Lehmann's bounds on three ¹Σ⁺ levels of CLi⁷⁺ at R = 0.4 bohr

Two electrons move in the continuum around fixed nuclei: C and Li are a distance R apart, where R = 0.4. In atomic units Ĥ = h₁ + h₂ + 1/r₁₂, with h = −∇²/2 − 6/r_C − 3/r_Li. Energies omit the nuclear repulsion, 18/0.4 = 45. The point group is C∞v, of whose rotations about the z axis only multiples of 45° are used to sort the states. In the sector ¹Σ⁺ (totally symmetric), the levels are E₀ ≤ E₁ ≤ …, with each multiplet counted once. Enclose the lowest few together.

Energy bounds are rounded outwards (lower ones and ρ down, upper ones up), and certified gaps are rounded up. Heights above E₀ and their percentages come from the printed bounds.

The states of h below −2 are counted by the eigenvalues above 1 of its Birman–Schwinger kernel. Expanding that in 1300 Sturmians, with a bound on the rest, shows that eigenvalue number 31 is at most 0.928, so there are only 30: 10×σ + 6×π + 3×δ + φ. Gaussian orbitals |i⟩ approximate those, and 4×σ + 2×π more allow for correlation. Bounds on their residuals prove h ≥ Σ eᵢ|i⟩⟨i| − 2(1 − P), where P projects on all 38. These are the main ones used below, with their radius about the centre of charge, their mean inverse distance from each kind of centre (which shows where they sit) and their e:

orbital | √⟨r²⟩ | ⟨1/r_C⟩ | ⟨1/r_Li⟩ | e
1σ | 0.293 | 5.91 | 2.88 | −25.854
2σ | 0.526 | 2.59 | 3.50 | −12.357
3σ | 0.913 | 1.73 | 1.27 | −7.890
4σ | 1.4 | 1.06 | 1.24 | −4.990
5σ | 1.2 | 1.08 | 1.11 | −4.693
6σ | 1.9 | 0.83 | 0.68 | −3.792
7σ | 2.5 | 0.58 | 0.65 | −2.719

Without repulsion a configuration has its bare energy, the sum of its e. A state with an electron outside P is only known to lie above −25.854 − 2 = −27.854, a ceiling on every bound from these orbitals. Bazley's projection restores part of the repulsion: by Cauchy–Schwarz, 1/r₁₂ is at least the operator that is (Q r₁₂ Q)⁻¹ on a set Q of configurations and 0 elsewhere, so that replacement lowers every level.

Alone in Q, a configuration is lifted by 1/⟨r₁₂⟩, which is less than its true ⟨1/r₁₂⟩, while the others stay at their bare energies. The lowest few are:

sector | configuration | bare | ⟨r₁₂⟩ | bare + 1/⟨r₁₂⟩ | ⟨1/r₁₂⟩
¹Σ⁺ | (1σ)² | −25.854 − 25.854 = −51.708 | 0.3600 | −48.93 | 3.75
¹Σ⁺ | 1σ 2σ | −25.854 − 12.357 = −38.211 | 0.5210 | −36.29 | 2.67
¹Σ⁺ | 1σ 3σ | −25.854 − 7.890 = −33.744 | 0.8593 | −32.58 | 1.63
¹Σ⁺ | 1σ 4σ | −25.854 − 4.990 = −30.844 | 1.314 | −30.08 | 1.04
¹Σ⁺ | 1σ 5σ | −25.854 − 4.693 = −30.547 | 1.141 | −29.67 | 1.09
¹Σ⁺ | 1σ 6σ | −25.854 − 3.792 = −29.646 | 1.767 | −29.08 | 0.795
¹Σ⁺ | 1σ 7σ | −25.854 − 2.719 = −28.573 | 2.426 | −28.16 | 0.575

That projection supplies a ρ ≤ Eₙ. Take the lowest n Ritz functions ψ of K correlated Gaussians, with upper bounds λ and residuals r = (Ĥ − λ)ψ. If their matrix of (Ĥ − x)(Ĥ − ρ) has k negative eigenvalues, then at least k levels lie between x and ρ, so Eₙ₋ₖ > x. That is Lehmann's bound. Even with half its kinetic energy, h is certified to stay above −45. So with T the electrons' kinetic energy and any s > 0, Ĥ + c ≥ (T + s)/2 for c = 90 + s/2. Dividing the product by Ĥ + c gives a weighted bound, in which (ρ + c)μ takes the place of ‖r‖² when x is near λ, for a certified μ ≥ 2⟨r|(T + s)⁻¹|r⟩. For comparison, "one by one" estimates the gap from applying that to single functions from the top down, each taking as its ρ the better of the result for the level above and Bazley's bound on it.

¹Σ⁺ has 14·15/2 (σ⊗σ) + 8·9/2 (π⊗π) + 3·4/2 (δ⊗δ) + 1·2/2 (φ⊗φ) = 148 configurations. With Q made from the lowest orbitals:

orbitals | size of Q | E₀ ≥ | E₁ ≥ | E₂ ≥ | E₃ ≥
1 | 1 | −48.930 | −38.211 | −33.744 | −30.844
2 | 3 | −48.860 | −36.238 | −33.744 | −30.844
4 | 4 | −48.845 | −36.236 | −33.744 | −30.844
5 | 7 | −48.779 | −36.233 | −32.520 | −30.844
7 | 16 | −48.765 | −36.156 | −32.514 | −30.036
13 | 22 | −48.758 | −36.151 | −32.513 | −30.034
17 | 52 | −48.736 | −36.127 | −32.461 | −29.999
30 | 83 | −48.727 | −36.125 | −32.445 | −29.998
34 | 113 | −48.681 | −35.971 | −32.435 | −29.929
38 | 148 | −48.382 | −35.820 | −32.284 | −29.885

Take n = 3, ρ = −29.885, s = 20 and c = 100. In brackets is each Ritz value's gap to its weighted lower bound, with both rounded outwards:

K | λ₀ | λ₁ | λ₂ | seconds
12 | −47.852 (2.512) | −35.273 (12.357) | −31.852 (11.079) | 0.6
24 | −48.047 (0.402) | −35.573 (2.230) | −32.153 (3.246) | 1.2
48 | −48.083 (0.064) | −35.651 (0.307) | −32.198 (0.684) | 2.5
96 | −48.0892 (0.0058) | −35.660 (0.033) | −32.208 (0.060) | 6.6
192 | −48.08975 (0.00047) | −35.6618 (0.0029) | −32.2087 (0.0050) | 24
384 | −48.089794 (0.000056) | −35.66195 (0.00039) | −32.20883 (0.00064) | 83

At K = 384, the certified gaps compare with the estimates from the matrix's diagonal alone:

level | ‖r‖²/(ρ − λ) | unweighted gap | μ(ρ + c)/(ρ − λ) | weighted gap | one by one
E₀ | 6.36/18.204794 ≈ 0.35 | 0.36 | 1.43×10⁻⁵·70.115/18.204794 ≈ 5.5×10⁻⁵ | 0.000056 | 7.4×10⁻⁵
E₁ | 5.51/5.77695 ≈ 0.95 | 0.96 | 3.12×10⁻⁵·70.115/5.77695 ≈ 0.00038 | 0.00039 | 0.00061
E₂ | 6.44/2.32383 ≈ 2.8 | 2.8 | 2.10×10⁻⁵·70.115/2.32383 ≈ 0.00063 | 0.00064 | 0.00063

level | leading configurations (uncertified) | best enclosure | height above E₀
E₀ | (1σ)² 99% | [−48.089850, −48.089794] | —
E₁ | 1σ 2σ 98% | [−35.66234, −35.66195] | [12.427454, 12.427900] (±0.0018%)
E₂ | 1σ 3σ 97% | [−32.20947, −32.20883] | [15.880324, 15.881020] (±0.0022%)